Order of two Bloch levels at X in a rectangular lattice with plane group p2mm

A particle in the infinite continuum has H = −∇² + V, with

V = 0.2 C₁ − 0.3 C₂
C₁ = cos y
C₂ = cos x cos y

The coordinates are the phases bᵢ·r of the cell's reciprocal basis, so ∇² = ∂x² + 0.75∂y², with energies in units of ħ²b₁²/2m. Reciprocal vectors G = (h, j) have integer entries, and |G|² = h² + 0.75j².

At Bloch vector k = (1/2, 0), sector A is even under (x, y) → (−x, y) and (−x, −y). Sector B is even under (x, −y), and odd under (−x, y). Bound their lowest levels, E_A and E_B, and Δ = E_B − E_A.

Bounds and percentage ranges are rounded outwards (lower limits down, upper ones up). Percentages and bounds on Δ come from the printed numbers.

Term by term, V ≥ v = −(0.2×1 + 0.3×1) = −0.5.

Sector A has symmetrized waves of kinetic energy 0.25, 1, 2.25, …, of which eight are needed.

function | kinetic energy t | mean square
f₁ = cos(x/2) | 0.25 | 1/2
f₂ = cos(x/2) cos y | 1 | 1/4
f₃ = cos(3x/2) | 2.25 | 1/2
f₄ = cos(3x/2) cos y | 3 | 1/4
f₅ = cos(x/2) cos 2y | 3.25 | 1/4
f₆ = cos(3x/2) cos 2y | 5.25 | 1/4
f₇ = cos(5x/2) | 6.25 | 1/2
f₈ = cos(5x/2) cos 2y | 9.25 | 1/4

C₁f₁ = f₂
C₂f₁ = (1/2) f₂ + (1/2) f₄
Vf₁ = 0.05 f₂ − 0.15 f₄
C₁f₄ = (1/2) f₃ + (1/2) f₆
C₂f₄ = (1/4) f₁ + (1/4) f₅ + (1/4) f₇ + (1/4) f₈
Vf₄ = −0.075 f₁ + 0.1 f₃ − 0.075 f₅ + 0.1 f₆ − 0.075 f₇ − 0.075 f₈

So f₁ has energy θ = 0.25, and squared couplings (after normalization) w₂ = 0.05²/2 = 0.00125 and w₄ = 0.15²/2 = 0.01125. Orthogonal to f₁ and f₄, H ≥ t + v ≥ 1 − 0.5 = 0.5. So E = 0.241 is a lower bound if the Schur complement of H − E on f₁ and f₄ is nonnegative. Each other function lowers that by at most the product of its couplings over t + v − E, which leaves 1/2 × [[a, b], [b, c]], with
a = 0.009 − 0.00125/0.259 ≥ 0.00417
c = 1.3795 − 0.01/1.509 − 0.0028125/2.509 − 0.005/4.509 − 0.005625/5.509 − 0.0028125/8.509 ≥ 1.36929
b = −0.075
As a > 0 and ac ≥ b², E_A ≥ 0.241. From above, f₁ + u f₄ has energy (0.25 − 0.15 u + 1.5 u²)/(1 + 0.5 u²), and u = 0.054 gives E_A ≤ 0.2460.

Sector B starts at t = 0.25, 1, 2.25, …, of which six are needed.

function | t | mean square
g₁ = sin(x/2) | 0.25 | 1/2
g₂ = sin(x/2) cos y | 1 | 1/4
g₃ = sin(3x/2) | 2.25 | 1/2
g₄ = sin(3x/2) cos y | 3 | 1/4
g₅ = sin(x/2) cos 2y | 3.25 | 1/4
g₆ = sin(3x/2) cos 2y | 5.25 | 1/4

C₁g₁ = g₂
C₂g₁ = −(1/2) g₂ + (1/2) g₄
Vg₁ = 0.35 g₂ − 0.15 g₄
C₁g₂ = (1/2) g₁ + (1/2) g₅
C₂g₂ = −(1/4) g₁ + (1/4) g₃ − (1/4) g₅ + (1/4) g₆
Vg₂ = 0.175 g₁ − 0.075 g₃ + 0.175 g₅ − 0.075 g₆

Here θ = 0.25, and w₂ = 0.35²/2 = 0.06125 and w₄ = 0.15²/2 = 0.01125. Keeping g₁ and g₂, with E = 0.169 below 2.25 − 0.5:
a = 0.081 − 0.01125/2.331 ≥ 0.0761
c = 0.4155 − 0.005625/1.581 − 0.0153125/2.581 − 0.0028125/4.581 ≥ 0.4053
b = 0.175
As a > 0 and ac ≥ b², E_B ≥ 0.169. From above, g₁ + u g₂ has energy (0.25 + 0.35 u + 0.5 u²)/(1 + 0.5 u²), and u = −0.42 gives E_B ≤ 0.176.

So far −0.077 ≤ Δ ≤ −0.065, which already puts B lower. Now let P project on a sector's n functions of least kinetic energy, listed above or not. Ritz's upper bound ignores the rest. Schur's lower bound keeps the couplings to them, but lowers V to −0.5 among them. Aronszajn's lowers W = V + 0.5 ≥ 0 to WP(PWP)⁻¹PW, and also bounds the second level, which Temple's inequality needs.

sector | n | Ritz (upper) | Schur | Aronszajn | Temple | (upper − best lower)/splitting | time
A | 1 | 0.2500 | 0.2402 | 0.2403 | 0.2013 | 13% | 3 ms
A | 3 | 0.2484 | 0.2432 | 0.2434 | 0.2330 | 6.8% | 5 ms
A | 7 | 0.2441898 | 0.2441886 | 0.2441886 | 0.2441775 | 0.0016% | 2 ms
B | 1 | 0.25 | 0.09 | 0.12 | 0.10 | 176% | 3 ms
B | 3 | 0.1753 | 0.1695 | 0.1697 | 0.1594 | 7.6% | 3 ms
B | 7 | 0.1703765 | 0.1703724 | 0.1703725 | 0.1703441 | 0.0054% | 3 ms
B | 16 | 0.17037267 | 0.17037266 | 0.17037266 | 0.17037266 | 1.4×10⁻⁵% | 3 ms

Hence −0.07381714 ≤ Δ ≤ −0.07381593, and B is lower. Among all the levels at this k (uncertified), E_A is band 2 and E_B is band 1.

First-order perturbation theory gives Δ = 0, missing the splitting. Second order gives 0.25 − 0.00125/0.75 − 0.01125/2.75 ≈ 0.2442424 for A, which is provably too high, by 0.071% to 0.073% of |Δ|. For B it gives 0.25 − 0.06125/0.75 − 0.01125/2.75 ≈ 0.1642424, which is provably too low, by about 8.3% of |Δ|.

Against E_A ≈ 0.244189, at n = 3 the Ritz value, 0.248325, is 0.004136 too high and the Schur bound, 0.243291, is 0.000898 too low. The omitted part of the state has mean kinetic energy 3.01 and mean potential −0.02 (uncertified), where the bound assumes −0.5. Giving every omitted function the least of their kinetic energies, 3, makes the Schur bound 0.243288, which changes its error by under 5%.